Extending a lower bound as orbitals are added: the valence electrons of BeO at 1.14 Å

BeO, with its nuclei 1.14 Å apart along z. We keep 8 electrons in 8 localized RHF/cc-pVTZ orbitals, and freeze the other 4. Filled in the mean field: 1 = sp(O), 2 = πx(Be–O), 3 = πy(Be–O), 4 = σ(Be–O). Empty: 5 = πx*(Be–O), 6 = πy*(Be–O), 7 = σ*(Be–O), 8 = sp(Be).

Let a_p and b_p remove an up and a down electron from orbital p, and E_pq = a_p†a_q + b_p†b_q. Then H = Σ h_pq E_pq + ½ Σ (pq|rs) (E_pq E_rs − δ_qr E_ps) is defined by these rounded integrals, with h_pq = h_qp and (pq|rs) = (qp|rs) = (rs|pq). Any others are set to zero. That can drop small repulsion integrals, apart from their mean field, which we add to h. With that and the rounding, this H is only a model of the active space. Energies are in millihartree.
h11 = −4971, h22 = −4560, h33 = −4560, h44 = −5743, h55 = −2933, h66 = −2933, h77 = −2747, h88 = −2172, h14 = 26, h17 = 30, h18 = −234, h25 = 1025, h36 = 1025, h47 = 779, h48 = 194, h78 = −273
(11|11) = 797, (11|22) = 614, (11|33) = 614, (11|44) = 700, (11|55) = 410, (11|66) = 410, (11|77) = 416, (11|88) = 249, (22|22) = 623, (22|33) = 567, (22|44) = 672, (22|55) = 428, (22|66) = 400, (22|77) = 418, (22|88) = 277, (33|33) = 623, (33|44) = 672, (33|55) = 400, (33|66) = 428, (33|77) = 418, (33|88) = 277, (44|44) = 819, (44|55) = 449, (44|66) = 449, (44|77) = 465, (44|88) = 289, (55|55) = 384, (55|66) = 352, (55|77) = 337, (55|88) = 330, (66|66) = 384, (66|77) = 337, (66|88) = 330, (77|77) = 344, (77|88) = 279, (88|88) = 423
(12|12) = 37, (13|13) = 37, (14|14) = 117, (15|15) = 20, (16|16) = 20, (17|17) = 17, (18|18) = 5, (23|23) = 28, (24|24) = 124, (25|25) = 107, (26|26) = 10, (27|27) = 29, (28|28) = 8, (34|34) = 124, (35|35) = 10, (36|36) = 107, (37|37) = 29, (38|38) = 8, (45|45) = 31, (46|46) = 31, (47|47) = 68, (48|48) = 5, (56|56) = 16, (57|57) = 29, (58|58) = 49, (67|67) = 29, (68|68) = 49, (78|78) = 21
(11|14) = 59, (11|17) = −8, (11|18) = 45, (11|25) = −179, (11|36) = −179, (11|47) = −124, (11|48) = −25, (11|78) = 32, (22|14) = −11, (22|17) = −9, (22|18) = 29, (22|25) = −149, (22|36) = −130, (22|47) = −103, (22|48) = −25, (22|78) = 33, (33|14) = −11, (33|17) = −9, (33|18) = 29, (33|25) = −130, (33|36) = −149, (33|47) = −103, (33|48) = −25, (33|78) = 33, (44|14) = −72, (44|17) = 4, (44|18) = 42, (44|25) = −168, (44|36) = −168, (44|47) = −147, (44|48) = −43, (44|78) = 41, (55|14) = −21, (55|17) = −18, (55|18) = 9, (55|25) = −40, (55|36) = −41, (55|47) = −41, (55|48) = −9, (55|78) = 12, (66|14) = −21, (66|17) = −18, (66|18) = 9, (66|25) = −41, (66|36) = −40, (66|47) = −41, (66|48) = −9, (66|78) = 12, (77|14) = −31, (77|17) = −4, (77|18) = 13, (77|25) = −52, (77|36) = −52, (77|47) = −46, (77|48) = −13, (77|78) = 19, (88|14) = −39, (88|17) = −20, (88|18) = −4, (88|25) = 35, (88|36) = 35, (88|47) = 5, (88|78) = −33
(12|15) = −20, (12|24) = 15, (12|27) = −7, (12|45) = −17, (12|58) = −6, (13|16) = −20, (13|34) = 15, (13|37) = −7, (13|46) = −17, (13|68) = −6, (14|17) = −14, (14|25) = −31, (14|36) = −31, (14|47) = 8, (14|48) = 14, (14|78) = −6, (15|24) = −30, (15|28) = −5, (15|45) = 12, (15|57) = −14, (15|58) = −10, (16|34) = −30, (16|38) = −5, (16|46) = 12, (16|67) = −14, (16|68) = −10, (17|25) = −7, (17|36) = −7, (17|47) = −12, (17|48) = −4, (18|25) = −18, (18|36) = −18, (18|47) = −15, (18|48) = −4, (23|26) = −9, (23|35) = −9, (23|56) = 14, (24|27) = −8, (24|45) = −48, (24|57) = 46, (24|58) = 21, (25|36) = 87, (25|47) = 68, (25|48) = 13, (25|78) = −11, (26|35) = 10, (27|28) = 8, (27|45) = 19, (27|57) = 7, (27|58) = 14, (28|45) = 4, (28|57) = 7, (28|58) = 18, (34|37) = −8, (34|46) = −48, (34|67) = 46, (34|68) = 21, (36|47) = 68, (36|48) = 13, (36|78) = −11, (37|38) = 8, (37|46) = 19, (37|67) = 7, (37|68) = 14, (38|46) = 4, (38|67) = 7, (38|68) = 18, (45|57) = −12, (46|67) = −12, (47|48) = 14, (47|78) = −8, (57|58) = 20, (67|68) = 20

We have numbered the empty orbitals roughly in order of falling occupation, from a preliminary diagonalization of the whole active space. We begin with orbitals 1 to 5, dropping every term of H that has another, and then bring back the others one at a time. H, E₀, the operators and the sums over orbitals always refer to the orbitals kept so far.

E₀ is the lowest energy of this finite-basis H for 8 electrons with total spin 0. ⟨H⟩ is linear in the moments γ_pq = ⟨E_pq⟩ and Γ(pq|rs) = ⟨E_pq E_rs⟩ − δ_qr γ_ps, the spin-free one- and two-electron reduced density matrices (RDMs). As H is real, we can take the state to be real, with γ_pq = γ_qp and Γ(pq|rs) = Γ(rs|pq) = Γ(qp|sr). Minimizing ⟨H⟩ over all values of the moments that meet a chosen set of necessary conditions is a semidefinite program, and gives a lower bound (the variational 2-RDM method, or bootstrap).

Our operators are the excitations E_pq, the triplet excitations M_pq = √6 b_p†a_q, the singlet pairs S_pq = b_q a_p + b_p a_q, the triplet pairs T_pq = √6 a_q a_p, the hole pairs S† and T†, and c_p = √2 a_p and c†. The square roots only clear fractions. Averaging a state over all directions of its spin leaves γ and Γ unchanged, so we always do so, for trial states too. Then γ and Γ determine the averages of our operators' products. Normal ordering gives
⟨E_pq†E_rs⟩ = δ_pr γ_qs + Γ(qp|rs)
⟨M_pq†M_rs⟩ = 3δ_pr γ_qs − Γ(qp|rs) − 2Γ(qs|rp)
⟨S_pq†S_rs⟩ = Γ(pr|qs) + Γ(ps|qr)
⟨T_pq†T_rs⟩ = Γ(pr|qs) − Γ(ps|qr)
For holes, add 2δ_pq w_rs + 2δ_rs w_pq − δ_ps w_rq − δ_rq w_ps to each Γ(pq|rs), where w = δ − γ.

The N-representability conditions that we impose are:
- Sum rules, two for the number of electrons and one for the total spin: Σ γ_pp = 8, Σ_r Γ(pq|rr) = 7γ_pq and Σ_r Γ(pr|rq) = −2γ_pq.
- Box bounds: 0 ≤ γ_pp ≤ 2, 0 ≤ Γ(pp|qq) ≤ 4, and any other γ is within ±1 and Γ within ±2.
- ⟨A†A⟩ ≥ 0 for each single operator A above.
- The square O†O has ⟨O†O⟩ ≥ 0 for every real combination O of the operators in a chosen basis, so that their moment matrix ⟨A†B⟩ is positive semidefinite. It has a block for each type of operator, and the constant 1 counts as type E. Complete blocks give the P (S, T), Q (S†, T†) and G (E, M) conditions. With only two holes, as at the start, Q alone would already be exact.

This H is small enough to diagonalize, so we do that first. To make a trial state, we take the main kets of the exact lowest state, and optimize and round their amplitudes. This trial state, which we don't normalize, gives an upper bound. In its kets, pq creates the singlet pair a_p†b_q† + a_q†b_p†, and pp creates a_p†b_p†.
ψ = 500|11 22 33 44⟩ − 62|11 33 44 55⟩ + 15|11 25 33 44⟩ − 6|22 33 44 55⟩ − 3|11 22 33 55⟩ − 3|11 22 44 55⟩ + 3|14 22 33 55⟩
Its energy is U ≈ −22397.880, and its correlation energy, counted from its first ket, is 13.9. The orbitals hold 2.00, 1.97, 2.00, 2.00 and 0.03 electrons. By the gap we mean U minus the lower bound, and by a gain or loss a rise or fall of the lower bound. We also solve with complete blocks beforehand, and use that bound and E₀ to judge our progress and decide when to stop.

We start with an empty basis. The bound is then −26449.

At each step we look for single operators or small groups that would rule out the current minimizer, and shortlist them, mainly by cheap estimates that use ψ. We try each candidate by solving again, and keep the one that raises the bound most per operator. Those that we show or work through are picked afterwards: the winner, and a sample that favours large gains and violations. Choices are made before rounding, and ties or very near ties are broken arbitrarily. Gains, losses and computed bounds follow from the rounded gaps, so a very small gain or loss shows as zero. Moments, matrix entries, weights and other diagnostics are each rounded from unrounded values, so they can disagree in the last digits, or show as zero when small. Numbers are computed in floating point unless they are called proved. Proved bounds are rounded outwards, and the windows between them come from the printed numbers, as do percentages. By the minimizer we mean the optimal moments, taken near their analytic centre if they aren't unique.

The dual solution is a certificate: it writes ⟨H⟩ as the bound plus nonnegative terms, such as weighted squares. A term's slack is its value in ψ, so the slacks add up to the gap and show where the bound, or ψ, falls short. In a tight certificate, an operator's square can therefore have a large weight only if the operator nearly annihilates ψ. A certificate's split into squares isn't unique, so squares that we quote in different places can come from different splits.

Step 1. The gap is 4051. We try 22 candidates, and show 10.
Terms with most slack, taking at most one from each block: 236(2 + Γ(25|55)) has 470; 175(2 − Γ(14|44)) has 350; 124(2 + Γ(24|24)) has 248.
(a) The minimizer has Γ(25|55) = −2 (−0.01 in ψ; coefficient −80 in ⟨H⟩, counting every term with this moment), γ22 = 2, γ25 = −0.29, γ55 = 0, Γ(22|55) = 0, Γ(25|52) = 0 and Γ(55|55) = 0. For O = S25† + 0.6 S55†,
⟨O†O⟩ = [2 − γ22 − γ55 + Γ(22|55) + Γ(25|52)] + 0.36[4 − 4γ55 + 2Γ(55|55)] + 1.2[2Γ(25|55) − 2γ25] = 0.00 + 1.44 − 4.10 = −2.66, against 1.3 in ψ.
Adding S25† and S55† would constrain Γ(25|55), whose box-bound term has slack 470. They gain 398.
(b) The minimizer has Γ(14|14) = −2 (0.00 in ψ; coefficient 117 in ⟨H⟩), Γ(14|25) = 2 (0.00 in ψ; coefficient −62 in ⟨H⟩), Γ(14|52) = 2 (0.00 in ψ; coefficient −62 in ⟨H⟩), γ11 = 2, γ44 = 2 and Γ(14|41) = −2. For O = E14 − E25 + E41,
⟨O†O⟩ = [γ44 + Γ(14|41)] + [γ55 + Γ(25|52)] + [γ11 + Γ(14|41)] − 2Γ(14|52) + 2Γ(14|14) − 2Γ(14|25) = 0.00 + 0.00 + 0.00 − 4.00 − 4.00 − 4.00 = −12.00, against less than 0.1 in ψ.
Adding E14, E25 and E41 would constrain Γ(14|14), Γ(14|25) and Γ(14|52), whose box-bound terms have slack 234 + 124 + 124 = 482. They gain 482.
(c) The minimizer has Γ(14|44) = 2 (0.00 in ψ; coefficient −144 in ⟨H⟩) and Γ(24|45) = 2 (−0.05 in ψ; coefficient −96 in ⟨H⟩). For A = M14, B = M44 and C = M52,
⟨A†A⟩ = 3γ44 − 2Γ(11|44) − Γ(14|41) = 0
⟨A†B⟩ = −3Γ(14|44) = −6, ⟨B†B⟩ = 3γ44 − 3Γ(44|44) = 0
⟨A†C⟩ = −Γ(14|25) − 2Γ(15|24) = −6, ⟨B†C⟩ = −2Γ(24|45) − Γ(25|44) = −6, ⟨C†C⟩ = 3γ22 − 2Γ(22|55) − Γ(25|52) = 6
So O = A + B + 0.7C has ⟨O†O⟩ = −26, against 2.9 in ψ.
Adding M14, M44 and M52 would constrain Γ(14|44), Γ(24|45), Γ(14|25), Γ(15|24) and Γ(25|44), whose box-bound terms have slack 350 + 160 + 124 + 120 + 72 = 826. They gain 754.
Gains from other candidates: E25 and E55 → 472; M11 and M14 → 325; M14, M25 and M44 → 692; M15, M42 and M45 → 429; M41 and M44 → 234; M42 and M45 → 176; S25 and S55 → 472.
We keep M14, M44 and M52. The new certificate has M52 in the square of M44 + 0.65 M14 + 0.12 M52, with weight 195, and its cross terms with M52 supply all of the coefficient −60 of Γ(15|24) in ⟨H⟩.

In tables, O combines the new operators, and perhaps some already in the basis, so that its square has a negative average at the minimizer.

Step 2. The gap is 3297. We try 22 candidates, and show 8.
The off-diagonal moments that lower the minimizer's energy most, relative to ψ, are γ25 = −0.80 (0.05 in ψ; coefficient 2050 in ⟨H⟩), Γ(11|25) = 2 (0.10 in ψ; coefficient −358 in ⟨H⟩) and Γ(24|24) = −2 (0.00 in ψ; coefficient 124 in ⟨H⟩).
add | O | ⟨O†O⟩ | in ψ | gain
E25, E55 | E25 + E55 | −4.0 | 0.08 | 462
M11 | M11 − M14 | −15 | <0.1 | 358
M22 | M22 − 0.6 M52 | −3.5 | 2.3 | 28
M41 | M14 − M41 | −12 | <0.1 | 420
M55 | M14 + M55 | −12 | <0.1 | 198
S25, S55 | S25 + S55 | −8.0 | 0.04 | 463
S11†, S14†, S25† | S11† + S14† − 0.9 S25† | −25 | <0.1 | 482
S33†, S44† | S33† + S44† | −8.0 | <0.01 | 248
We keep M41, which moves an electron from sp(O) to σ(Be–O) and flips its spin. Since M41 puts an electron into the nearly full σ(Be–O), it nearly annihilates ψ, and its square averages to only 0.0002 there. The new certificate has M41 in the square of M41 − 0.2 M44 − 0.14 M14 + 0.06 M52, with weight 137, and its cross terms with M41 supply all of the coefficient 117 of Γ(14|14) in ⟨H⟩.

Steps 3 to 13, showing only what we keep:
step | gap | add | O | ⟨O†O⟩ | in ψ | gain
3 | 2877 | M11 | M11 − M14 | −12 | <0.1 | 325
4 | 2552 | M25 | M25 − 0.6 M52 | −5.1 | 1.3 | 229
5 | 2323 | M55 | M14 + M55 | −12 | <0.1 | 465
6 | 1858 | S25†, S33†, S44† | S25† − S33† − S44† | −24 | <0.1 | 476
7 | 1382 | S22† | S22† + S33† | −7.9 | 0.07 | 315
8 | 1067 | S14† | S14† + S33† | −8.0 | <0.01 | 256
9 | 811 | S11† | S11† + S33† | −8.0 | <0.01 | 228
10 | 583 | S55† | S14† + S33† + S55† | −12 | 3.8 | 170
11 | 413 | M12, M15, M45 | M12 + M15 + M45 | −18 | <0.1 | 224
12 | 189.2 | M42 | M15 + M42 | −6.0 | <0.01 | 137.1
13 | 52.1 | M21 | M21 + M45 | −3.9 | 0.09 | 51.9

With 19 operators added, the gap is 0.181. We stop here, and accept this gap against the 0.006 that complete blocks would leave. We try removing each operator in turn, but drop none.

The sum-of-squares certificate for the conditions that we chose, rounded to rational numbers and verified in exact arithmetic, proves E₀ ≥ −22398.062.

With the trial state, we have proved −22398.062 ≤ E₀ ≤ −22397.880, a window of 0.182, or 1.3% of ψ's correlation energy. Our earlier diagonalization gave E₀ ≈ −22397.886, so the lower bound is off by 0.176 and the upper by 0.006.

Now bring back orbital 6, πy*(Be–O). That can lower E₀, so the last lower bound need not hold.

As before, we first diagonalize H, solve with complete blocks, and make a trial state:
ψ = 100|11 22 33 44⟩ − 10|11 22 44 66⟩ − 10|11 33 44 55⟩ − 6|11 25 36 44⟩ + 3|11 22 36 44⟩ + 3|11 25 33 44⟩ + 2|11 23 44 56⟩ + 2|11 25 44 66⟩ + 2|11 36 44 55⟩ − |11 22 33 55⟩ − |11 22 33 66⟩ + |11 44 55 66⟩ − |22 33 44 55⟩ − |22 33 44 66⟩
Its energy is U ≈ −22430.601, and its correlation energy, counted from its first ket, is 47. The orbitals hold 2.00, 1.96, 1.96, 2.00, 0.04 and 0.04 electrons.

With the basis that we have, the bound is −26510.

No operator in the basis acts on the new orbital yet. So for as long as box bounds account for over 30% of the gap, we try whole classes of operators that do, and keep the class that gains most per operator if it closes at least a fifth of the gap. The gap is 4079.
Slack in each block or other part of the certificate, leaving out any that rounds to zero: box bounds 4045, single operators 15, M 1, S† 18.
Terms with most slack: 218(2 + Γ(36|66)) has 434; 212(2 + Γ(36|55)) has 420; 174(2 + Γ(25|63)) has 358.
Off the diagonal, the energy is lowered most by γ36 = −0.44 (0.03 in ψ; coefficient 2050 in ⟨H⟩), Γ(11|36) = 2 (0.07 in ψ; coefficient −358 in ⟨H⟩), Γ(36|44) = 2 (0.07 in ψ; coefficient −336 in ⟨H⟩) and Γ(25|33) = 2 (0.09 in ψ; coefficient −260 in ⟨H⟩).
add | gain
E16, E26, E36, E46, E56 | 48
E16, E26, E36, E46, E56, E61, E62, E63, E64, E65, E66 | 902
E61, E62, E63, E64, E65 | 32
M16, M26, M36, M46, M56 | 1098
M16, M26, M36, M46, M56, M61, M62, M63, M64, M65, M66 | 2096
M61, M62, M63, M64, M65 | 812
S16, S26, S36, S46, S56, S66 | 552
S16†, S26†, S36†, S46†, S56†, S66† | 1347
T16, T26, T36, T46, T56 | 0
T16†, T26†, T36†, T46†, T56† | 0
We keep S16†, S26†, S36†, S46†, S56† and S66†.

The gap is 2732.
Slack by part: box bounds 2602, single operators 13, M 2, S† 115.
Terms with most slack: 267(2 + Γ(36|55)) has 528; 174(2 + Γ(25|63)) has 358; 174(2 + Γ(25|36)) has 302.
Off the diagonal, the energy is lowered most by γ36 = −0.86 (0.03 in ψ; coefficient 2050 in ⟨H⟩), Γ(11|36) = 2 (0.07 in ψ; coefficient −358 in ⟨H⟩), Γ(25|33) = 2 (0.09 in ψ; coefficient −260 in ⟨H⟩) and Γ(25|63) = −2 (0.06 in ψ; coefficient 174 in ⟨H⟩).
add | gain
E16, E26, E36, E46, E56 | 177
E16, E26, E36, E46, E56, E61, E62, E63, E64, E65, E66 | 288
E61, E62, E63, E64, E65 | 38
M16, M26, M36, M46, M56 | 942
M16, M26, M36, M46, M56, M61, M62, M63, M64, M65, M66 | 1286
M61, M62, M63, M64, M65 | 604
S16, S26, S36, S46, S56, S66 | 140
T16, T26, T36, T46, T56 | 313
T16†, T26†, T36†, T46†, T56† | 98
We keep M16, M26, M36, M46 and M56.

We try the classes once more, but the one that gains most per operator would close less than a fifth of the gap, so we leave it out.

Step 1. The gap is 1790. We try 28 candidates, and show 7.
Slack by part: box bounds 1678, single operators 9, M 17, S† 86.
Off the diagonal, the energy is lowered most by γ36 = −0.69 (0.03 in ψ; coefficient 2050 in ⟨H⟩), Γ(11|36) = 2 (0.07 in ψ; coefficient −358 in ⟨H⟩) and Γ(25|63) = −2 (0.06 in ψ; coefficient 174 in ⟨H⟩).
add | O | ⟨O†O⟩ | in ψ | gain
M13 | M13 + M16 | −10 | <0.1 | 244
M35 | M26 − M35 | −3.7 | 0.08 | 25
M65 | M56 − M65 | −10 | 0.2 | 19
M66 | M36 − 0.9 M66 | −4.7 | 0.06 | 304
S13† | S13† − S16† | −3.4 | <0.01 | 218
S23† | S23† − 0.9 S26† | −2.4 | 0.02 | 123
T26, T35, T56 | T26 − T35 + T56 | −17 | 0.3 | 756
We keep M66, which flips the spin in πy*(Be–O).

Step 2. The gap is 1486. We try 28 candidates, and show 9.
(a) The minimizer has Γ(56|56) = −1.81 (0.00 in ψ; coefficient 16 in ⟨H⟩), γ55 = 0.08, γ66 = 0.14, Γ(55|66) = 0.08 and Γ(56|65) = 0.07. For O = M56 − M65,
⟨O†O⟩ = [3γ66 − 2Γ(55|66) − Γ(56|65)] + [3γ55 − 2Γ(55|66) − Γ(56|65)] + 6Γ(56|56) = 0.19 + 0.01 − 10.86 = −10.66, against 0.2 in ψ.
Adding M65 gains 21.
(b) The minimizer has Γ(11|36) = 2 (0.07 in ψ; coefficient −358 in ⟨H⟩), γ33 = 1.88, γ36 = −0.19, Γ(11|33) = 3.76, Γ(11|66) = 0.28, Γ(13|31) = −1.88, Γ(13|61) = −1.00 and Γ(16|61) = −0.14. For O = M13 + M16,
⟨O†O⟩ = [3γ33 − 2Γ(11|33) − Γ(13|31)] + [3γ66 − 2Γ(11|66) − Γ(16|61)] + 2[3γ36 − 2Γ(11|36) − Γ(13|61)] = 0.00 + 0.00 − 7.14 = −7.14, against less than 0.01 in ψ.
Adding M13 would constrain Γ(11|36) and Γ(14|63), whose box-bound terms have slack 97 + 90 = 187. It gains 256.
Gains from other candidates: E25, E36 and E55 → 701; E36 and E55 → 383; M32 → 15; M53 → 47; S13† → 230; S34† → 113; T35 and T56 → 386.
We keep M13, which moves an electron from πy(Be–O) to sp(O) and flips its spin. Since M13 puts an electron into the nearly full sp(O), it nearly annihilates ψ, and its square averages to only 0.0011 there. The new certificate has M13 in the square of M16 + 0.66 M13 + 0.52 M46, with weight 44, and its cross terms with M13 supply −116 of the coefficient −358 of Γ(11|36) in ⟨H⟩.

Steps 3 to 11, showing only what we keep:
step | gap | add | O | ⟨O†O⟩ | in ψ | gain
3 | 1230 | E25, E36, E55, E63 | E36 + 0.9 E25 + 0.9 E55 + 0.7 E63 | −12 | 0.6 | 936
4 | 294.2 | M43 | M43 + M46 | −6.2 | <0.01 | 138.7
5 | 155.5 | M31 | M31 + M46 | −3.9 | 0.13 | 51.7
6 | 103.8 | E52 | E36 + 0.3 E52 | −0.17 | 0.082 | 31.0
7 | 72.8 | M65 | M56 − M65 | −11 | 0.2 | 20.7
8 | 52.1 | M35 | M26 − M35 | −3.9 | 0.08 | 16.4
9 | 35.7 | E33 | E36 + 0.3 E52 − 0.2 E33 + 0.2 E63 | −0.20 | 0.20 | 11.5
10 | 24.23 | E66 | E25 + 0.7 E66 + 0.2 E63 | −0.085 | 0.046 | 10.98
11 | 13.25 | S23† | S23† + 0.3 S56† | −0.16 | 0.080 | 7.60

With 25 operators added, the gap is 5.65. We stop here to keep the program small. We try removing each operator in turn, and drop S16† and S46†, which add little. The gap is then 5.68.

The sum-of-squares certificate for the conditions that we chose, rounded to rational numbers and verified in exact arithmetic, proves E₀ ≥ −22436.28.

With the trial state, we have proved −22436.28 ≤ E₀ ≤ −22430.60, a window of 5.68, or 12% of ψ's correlation energy. Our earlier diagonalization gave E₀ ≈ −22431.17, so the lower bound is off by 5.11 and the upper by 0.57.

Now bring back orbital 7, σ*(Be–O).

As before, we first diagonalize H, solve with complete blocks, and make a trial state:
ψ = 200|11 22 33 44⟩ − 20|11 22 44 66⟩ − 20|11 33 44 55⟩ − 12|11 25 36 44⟩ + 6|11 22 36 44⟩ + 6|11 25 33 44⟩ − 4|11 22 33 77⟩ − 4|11 22 36 47⟩ − 4|11 22 44 77⟩ − 4|11 25 33 47⟩ − 4|11 33 44 77⟩ + 3|11 23 44 56⟩ + 3|11 25 44 66⟩ + 3|11 36 44 55⟩ − 3|22 33 44 55⟩ − 3|22 33 44 66⟩ − 2|11 22 33 55⟩ − 2|11 22 33 66⟩ + 2|11 22 34 67⟩ + 2|11 24 33 57⟩ + 2|11 44 55 66⟩ − 2|22 33 44 77⟩ + |11 22 47 66⟩ + |11 25 36 47⟩ + |11 25 47 66⟩ + |11 33 47 55⟩ + |11 36 47 55⟩ − |14 22 33 77⟩ + |17 22 36 44⟩ + |17 25 33 44⟩
Its energy is U ≈ −22444.611, and its correlation energy, counted from its first ket, is 61. The orbitals hold 2.00, 1.96, 1.96, 1.99, 0.04, 0.04 and 0.01 electrons.

With the basis that we have, the bound is −27667.

The gap is 5222.
Off the diagonal, the energy is lowered most by γ47 = −0.86 (−0.01 in ψ; coefficient 1558 in ⟨H⟩), γ25 = −0.43 (0.04 in ψ; coefficient 2050 in ⟨H⟩), Γ(44|47) = 2 (−0.01 in ψ; coefficient −294 in ⟨H⟩) and Γ(11|47) = 2 (−0.02 in ψ; coefficient −248 in ⟨H⟩).
add | gain
E17, E27, E37, E47, E57, E67 | 2141
E17, E27, E37, E47, E57, E67, E71, E72, E73, E74, E75, E76, E77 | 3322
E71, E72, E73, E74, E75, E76 | 1619
M17, M27, M37, M47, M57, M67 | 2683
M17, M27, M37, M47, M57, M67, M71, M72, M73, M74, M75, M76, M77 | 5020
M71, M72, M73, M74, M75, M76 | 2336
S17, S27, S37, S47, S57, S67, S77 | 560
S17†, S27†, S37†, S47†, S57†, S67†, S77† | 1873
T17, T27, T37, T47, T57, T67 | 300
T17†, T27†, T37†, T47†, T57†, T67† | 81
We keep M17, M27, M37, M47, M57 and M67.

The gap is 2539.
Off the diagonal, the energy is lowered most by γ47 = −1 (−0.01 in ψ; coefficient 1558 in ⟨H⟩), γ25 = −0.20 (0.04 in ψ; coefficient 2050 in ⟨H⟩), γ36 = −0.15 (0.04 in ψ; coefficient 2050 in ⟨H⟩) and Γ(22|36) = 1.21 (0.09 in ψ; coefficient −260 in ⟨H⟩).
add | gain
E17, E27, E37, E47, E57, E67 | 1651
E17, E27, E37, E47, E57, E67, E71, E72, E73, E74, E75, E76, E77 | 2413
E71, E72, E73, E74, E75, E76 | 1436
M71, M72, M73, M74, M75, M76 | 1977
M71, M72, M73, M74, M75, M76, M77 | 2337
S17, S27, S37, S47, S57, S67, S77 | 419
S17†, S27†, S37†, S47†, S57†, S67†, S77† | 733
T17, T27, T37, T47, T57, T67 | 167
T17†, T27†, T37†, T47†, T57†, T67† | 91
We keep M71, M72, M73, M74, M75, M76 and M77.

Steps 1 and 2, showing only what we keep:
step | gap | add | O | ⟨O†O⟩ | in ψ | gain
1 | 201.6 | E47 | E47 + 0.5 E63 + 0.4 E52 | −1.8 | 0.67 | 133.0
2 | 68.6 | E74 | E47 + 0.8 E25 + 0.4 E66 + 0.2 E52 + 0.2 E63 + 0.2 E74 | −0.072 | 0.066 | 14.7

Step 3. The gap is 53.9. We try 30 candidates.
Terms with most slack: the square of M36 + 0.61 M44 + 0.54 M77 − 0.34 M11 + … with weight 37 has 10; the square of E47 + 0.75 E36 + 0.7 E25 + 0.41 E55 + … with weight 161 has 7; the square of S44† + 0.85 S14† + 0.68 S11† + 0.51 S33† + … with weight 49 has 3.5.
As a check, we then solve for each operator not yet in block M, with these gains: M22 → 1.3; M23 → 0.6; M24 → 0.6; M32 → 0.3; M33 → 1.3; M34 → 0.4; M51 → 2.4; M53 → 2.2; M54 → 1.2; M61 → 1.9; M62 → 1.1; M63 → 11.0; M64 → 2.2.
The best of these is also the best of our candidates. We keep M63, which moves an electron from πy(Be–O) to πy*(Be–O) and flips its spin. The new certificate has M63 in the square of M47 + 0.71 M44 + 0.47 M36 − 0.14 M63 + …, with weight 48, and its cross terms with M63 supply 27 of the coefficient 38 of Γ(37|46) in ⟨H⟩.

Steps 4 to 13, showing only what we keep:
step | gap | add | O | ⟨O†O⟩ | in ψ | gain
4 | 42.9 | E17 | E17 − 0.6 E25 − 0.3 E52 − 0.3 E63 | −0.36 | 0.21 | 6.7
5 | 36.2 | S77† | S33† + 0.6 S22† + 0.2 S77† + 0.1 S66† | −0.11 | 0.13 | 4.8
6 | 31.4 | E22 | E17 + 0.7 E22 − 0.7 E33 | −0.54 | 0.044 | 3.5
7 | 27.88 | S47† | S47† − 0.8 S22† − 0.4 S33† − 0.1 S55† − 0.1 S77† | −0.036 | 0.041 | 2.18
8 | 25.70 | E77 | E36 + E77 + 0.7 E25 + 0.2 E52 + 0.2 E63 + 0.1 E74 | −0.051 | 0.033 | 1.67
9 | 24.03 | M54 | M27 − 0.2 M75 − 0.07 M72 − 0.06 M54 | −0.021 | 0.028 | 1.08
10 | 22.95 | M64 | M37 + 0.7 M46 − 0.1 M64 − 0.1 M73 | −0.030 | 0.046 | 1.36
11 | 21.59 | M22 | M22 + 0.9 M47 + 0.8 M55 | −0.15 | 0.011 | 1.33
12 | 20.26 | E71 | E17 − 0.04 E52 − 0.04 E63 + 0.02 E71 − 0.02 E74 | −0.00056 | 0.0046 | 0.96
13 | 19.30 | E42, E57, E75 | E42 + 0.6 E57 + 0.6 E75 | −0.072 | 0.0067 | 2.91

With 28 operators added, the gap is 16.39. We stop here to keep the program small. We try removing each operator in turn, and drop S26†, which adds little. The gap is then 16.52.

The sum-of-squares certificate for the conditions that we chose, rounded to rational numbers and verified in exact arithmetic, proves E₀ ≥ −22461.13.

With the trial state, we have proved −22461.13 ≤ E₀ ≤ −22444.61, a window of 16.52, or 27% of ψ's correlation energy. Our earlier diagonalization gave E₀ ≈ −22445.76, so the lower bound is off by 15.37 and the upper by 1.15.

Now bring back orbital 8, sp(Be).

As before, we first diagonalize H, solve with complete blocks, and make a trial state:
ψ = 200|11 22 33 44⟩ − 20|11 22 44 66⟩ − 20|11 33 44 55⟩ − 12|11 25 36 44⟩ + 6|11 22 36 44⟩ + 6|11 25 33 44⟩ − 5|18 22 33 44⟩ − 4|11 22 33 77⟩ − 4|11 22 44 77⟩ − 4|11 33 44 77⟩ + 3|11 22 34 67⟩ − 3|11 22 36 47⟩ + 3|11 23 44 56⟩ + 3|11 24 33 57⟩ − 3|11 25 33 47⟩ + 3|11 25 44 66⟩ + 3|11 36 44 55⟩ + 3|18 22 36 44⟩ + 3|18 25 33 44⟩ − 3|22 33 44 55⟩ − 3|22 33 44 66⟩ − 2|11 22 33 55⟩ − 2|11 22 33 66⟩ − 2|11 22 44 78⟩ − 2|11 33 44 78⟩ + 2|11 44 55 66⟩ − 2|22 33 44 77⟩ − |11 22 33 78⟩ − |11 22 36 48⟩ − |11 25 33 48⟩ + |11 25 36 47⟩ + |11 25 47 66⟩ + |11 36 47 55⟩ − |12 33 44 58⟩ − |13 22 44 68⟩ − |14 22 33 77⟩ + |17 22 36 44⟩ + |17 25 33 44⟩ + |18 22 33 47⟩ − |18 25 36 44⟩
Its energy is U ≈ −22447.201, and its correlation energy, counted from its first ket, is 63. The orbitals hold 1.99, 1.95, 1.95, 1.99, 0.05, 0.05, 0.01 and 0.00 electrons, each rounded separately.

With the basis that we have, the bound is −28691.

The gap is 6244.
Terms with most slack: 220(2 + Γ(25|88)) has 440; 218(2 + Γ(36|88)) has 435; 163(2 + Γ(47|88)) has 326.
Off the diagonal, the energy is lowered most by γ78 = 1 (0.00 in ψ; coefficient −546 in ⟨H⟩), γ18 = 1 (−0.04 in ψ; coefficient −468 in ⟨H⟩) and γ36 = −0.18 (0.03 in ψ; coefficient 2050 in ⟨H⟩).
add | gain
E18, E28, E38, E48, E58, E68, E78 | 1976
E18, E28, E38, E48, E58, E68, E78, E81, E82, E83, E84, E85, E86, E87, E88 | 4625
E81, E82, E83, E84, E85, E86, E87 | 1950
M18, M28, M38, M48, M58, M68, M78 | 4109
M18, M28, M38, M48, M58, M68, M78, M81, M82, M83, M84, M85, M86, M87, M88 | 5405
M81, M82, M83, M84, M85, M86, M87 | 2889
S18, S28, S38, S48, S58, S68, S78, S88 | 798
S18†, S28†, S38†, S48†, S58†, S68†, S78†, S88† | 1841
T18, T28, T38, T48, T58, T68, T78 | 256
T18†, T28†, T38†, T48†, T58†, T68†, T78† | 48
We keep M18, M28, M38, M48, M58, M68 and M78.

The gap is 2135.
Slack by part: box bounds 1178, single operators 621, E 147, M 168, S† 21.
Terms with most slack: the square of M81 with weight 89 has 532; 66(2 − Γ(48|87)) has 131; the square of E47 + 0.91 E25 + 0.9 E36 + 0.67 E63 + … with weight 68 has 116.
Off the diagonal, the energy is lowered most by γ25 = −0.17 (0.03 in ψ; coefficient 2050 in ⟨H⟩), γ36 = −0.13 (0.03 in ψ; coefficient 2050 in ⟨H⟩), γ48 = −0.79 (0.00 in ψ; coefficient 388 in ⟨H⟩) and γ47 = −0.19 (−0.01 in ψ; coefficient 1558 in ⟨H⟩).
add | gain
E18, E28, E38, E48, E58, E68, E78 | 717
E18, E28, E38, E48, E58, E68, E78, E81, E82, E83, E84, E85, E86, E87, E88 | 2038
E81, E82, E83, E84, E85, E86, E87 | 794
M81, M82, M83, M84, M85, M86, M87 | 1029
M81, M82, M83, M84, M85, M86, M87, M88 | 1296
S18, S28, S38, S48, S58, S68, S78, S88 | 126
S18†, S28†, S38†, S48†, S58†, S68†, S78†, S88† | 593
T18, T28, T38, T48, T58, T68, T78 | 413
T18†, T28†, T38†, T48†, T58†, T68†, T78† | 366
We keep M81, M82, M83, M84, M85, M86, M87 and M88.

If a square averages to −v at the minimizer, forcing it up to zero should raise the bound by about kv²/2, where k is its stiffness. A new operator often gains more than that, since it allows other squares too. One extra solve gives the stiffness of every square: 1/k = gᵀ(∇²Φ)⁻¹g, where g is the gradient of that average with respect to the independent moments, and Φ = −μ Σ log det is the interior-point solver's barrier, summed over the blocks and scalar inequalities, at the central path's point with μ = gap/200. These estimates can be a poor guide, so we leave them out at steps where box bounds account for much of the gap.

Step 1. The gap is 839. We try 30 candidates, and show 11.
Slack by part: E 64, M 747, S† 28.
(a) The minimizer has Γ(25|88) = −1.74 (0.00 in ψ; coefficient 70 in ⟨H⟩), Γ(36|88) = −1.67 (0.00 in ψ; coefficient 70 in ⟨H⟩), γ55 = 0.57, γ66 = 0.56, γ88 = 1.22, Γ(25|52) = −0.07, Γ(25|63) = −0.18, Γ(36|63) = 0.05 and Γ(88|88) = 0.61. For O = E25 + E88 + 0.9 E36,
⟨O†O⟩ = [γ55 + Γ(25|52)] + [γ88 + Γ(88|88)] + 0.81[γ66 + Γ(36|63)] + 2Γ(25|88) + 1.8Γ(25|63) + 1.8Γ(36|88) = 0.50 + 1.83 + 0.49 − 3.48 − 0.32 − 3.01 = −3.99, against 0.23 in ψ.
Adding E88 would give the enlarged matrix the lowest eigenvalue −3.1, whose eigenvector's square has stiffness 300, which suggests a gain of 1442, except that a gain can't exceed the gap. It gains 728.
(b) The minimizer has Γ(11|33) = 1.14 (3.90 in ψ) and Γ(13|61) = −1.34 (−0.03 in ψ; coefficient −40 in ⟨H⟩). For A = T13† and B = T16†,
⟨A†A⟩ = 6 − 3γ11 − 3γ33 + Γ(11|33) − Γ(13|31) = 0
⟨A†B⟩ = −3γ36 + Γ(11|36) − Γ(13|61) = 2.89, ⟨B†B⟩ = 6 − 3γ11 − 3γ66 + Γ(11|66) − Γ(16|61) = 2.00
So O = A − 0.7B has ⟨O†O⟩ = −3.1, against less than 0.01 in ψ.
Adding T13† and T16† would give eigenvalue −2.1 and stiffness 62, so we expect 137. They gain 102.
(c) The minimizer has Γ(38|86) = 1.64 (0.00 in ψ; coefficient 36 in ⟨H⟩), Γ(33|88) = 1.93, Γ(38|83) = −1.15, Γ(66|88) = 0.10 and Γ(68|86) = 0.10. For O = T68 + 0.6 T38,
⟨O†O⟩ = [Γ(66|88) − Γ(68|86)] + 0.36[Γ(33|88) − Γ(38|83)] + 1.2[Γ(36|88) − Γ(38|86)] = 0.00 + 1.11 − 3.97 = −2.86, against less than 0.01 in ψ.
Adding T38 and T68 would give eigenvalue −2.1 and stiffness 110, so we expect 243. They gain 171.
Gains from other candidates: E18 → 24; E37, E38 and E68 → 76; E38 and E68 → 73; E81 → 10; M23 → 28; M32 → 30; S88† → 55; T28 and T58 → 159.
We keep E88, which counts the electrons in sp(Be).

Step 2. The gap is 111.3. We try 31 candidates, and show 6.
add | lowest eigenvector of the enlarged matrix | eigenvalue −v | eigenvector's square in ψ | k | kv²/2 | gain
E18 | 0.7 E18 − 0.4 E36 − 0.3 E25 − 0.3 E52 + … | −0.74 | 0.14 | 64 | 18 | 30.1
E27 | 0.9 E27 − 0.5 E57 + 0.09 E75 + … | −0.042 | 0.0026 | 450 | 0.4 | 1.1
E44 | 0.5 E88 + 0.5 E25 + 0.4 E47 − 0.3 E44 + … | −0.042 | 0.032 | 750 | 0.7 | 2.7
E81 | 0.5 E25 + 0.5 E36 − 0.5 E81 + 0.2 E88 + … | −0.43 | 0.42 | 100 | 9.2 | 27.5
S13, S37, S68 | 0.8 S68 + 0.6 S37 − 0.2 S13 | −0.16 | 0.037 | 700 | 9.0 | 12.1
T28, T57, T58 | 0.7 T57 − 0.6 T58 − 0.4 T28 | −0.60 | 0.002 | 25 | 4.5 | 7.8
We keep E18, which moves an electron from sp(Be) to sp(O).

Steps 3 to 15, showing only what we keep:
step | gap | add | O | ⟨O†O⟩ | in ψ | gain
3 | 81.2 | E87 | E87 − 0.7 E25 − 0.5 E55 − 0.3 E52 − 0.3 E88 | −0.30 | 0.16 | 19.5
4 | 61.7 | E48 | E48 − 0.7 E36 − 0.6 E18 | −0.20 | 0.014 | 4.1
5 | 57.6 | E81 | E25 + 0.4 E88 + 0.3 E66 + 0.16 E63 + 0.11 E52 − 0.1 E81 | −0.0082 | 0.026 | 4.9
6 | 52.7 | E11 | E36 + 0.6 E88 − 0.3 E11 + 0.25 E33 + 0.2 E52 + 0.15 E63 | −0.018 | 0.042 | 4.0
7 | 48.7 | E85 | E42 + 0.7 E85 + 0.5 E75 | −0.055 | 0.021 | 3.3
8 | 45.4 | E43, E76 | E43 + 0.7 E76 | −0.10 | 0.006 | 6.0
9 | 39.4 | E67 | E43 + 0.9 E67 + 0.6 E76 | −0.081 | 0.012 | 2.4
10 | 37.0 | S55, S66, S88 | S88 + 0.8 S55 + 0.8 S66 | −0.78 | 0.055 | 6.5
11 | 30.5 | E86 | E43 + 0.6 E76 + 0.6 E86 | −0.037 | 0.017 | 2.0
12 | 28.47 | E14 | E14 − 0.8 E87 | −0.024 | 0.0050 | 1.33
13 | 27.14 | M53 | M26 − 0.1 M53 | −0.050 | 0.0086 | 1.09
14 | 26.05 | E34 | E67 + 0.6 E34 + 0.6 E86 | −0.025 | 0.024 | 1.18
15 | 24.87 | M51 | M15 + 0.4 M45 + 0.4 M57 + 0.3 M12 − 0.1 M51 | −0.025 | 0.047 | 1.03

With 33 operators added, the gap is 23.84. We stop here to keep the program small. We try removing each operator in turn, and drop E33, S23† and S56†, which add little. The gap is then 24.07.

The sum-of-squares certificate for the conditions that we chose, rounded to rational numbers and verified in exact arithmetic, proves E₀ ≥ −22471.28. These are some of its main squares:
weight | operator | slack
208 | E47 + 0.43 E88 + 0.36 E36 + 0.35 E25 + … | 2.2
158 | E25 + 0.52 E88 + 0.27 E36 + 0.23 E55 + … | 1.3
142 | E36 + 0.43 E88 + 0.21 E55 + 0.15 E77 + … | 0.8
101 | S44† − 0.36 S47† + 0.33 S11† + 0.31 S22† + … | 1.3
44 | M36 − 0.35 M66 − 0.31 M25 − 0.28 M88 + … | 0.5

With the trial state, we have proved −22471.28 ≤ E₀ ≤ −22447.20, a window of 24.08, or 38% of ψ's correlation energy. Our earlier diagonalization gave E₀ ≈ −22449.84, so the lower bound is off by 21.44 and the upper by 2.64.

Here is a summary, with the gaps that complete blocks would leave, alone and with the T1 and T2 conditions (⟨O†O + OO†⟩ ≥ 0 for every cubic O):
orbitals | operators kept | gap | with P, Q and G | with T1 and T2 too
5 | 19 | 0.181 | 0.006 | 0.006
6 | 42 | 5.68 | 1.574 | 0.681
7 | 69 | 16.52 | 3.72 | 1.387
8 | 99 | 24.07 | 6.31 | 2.948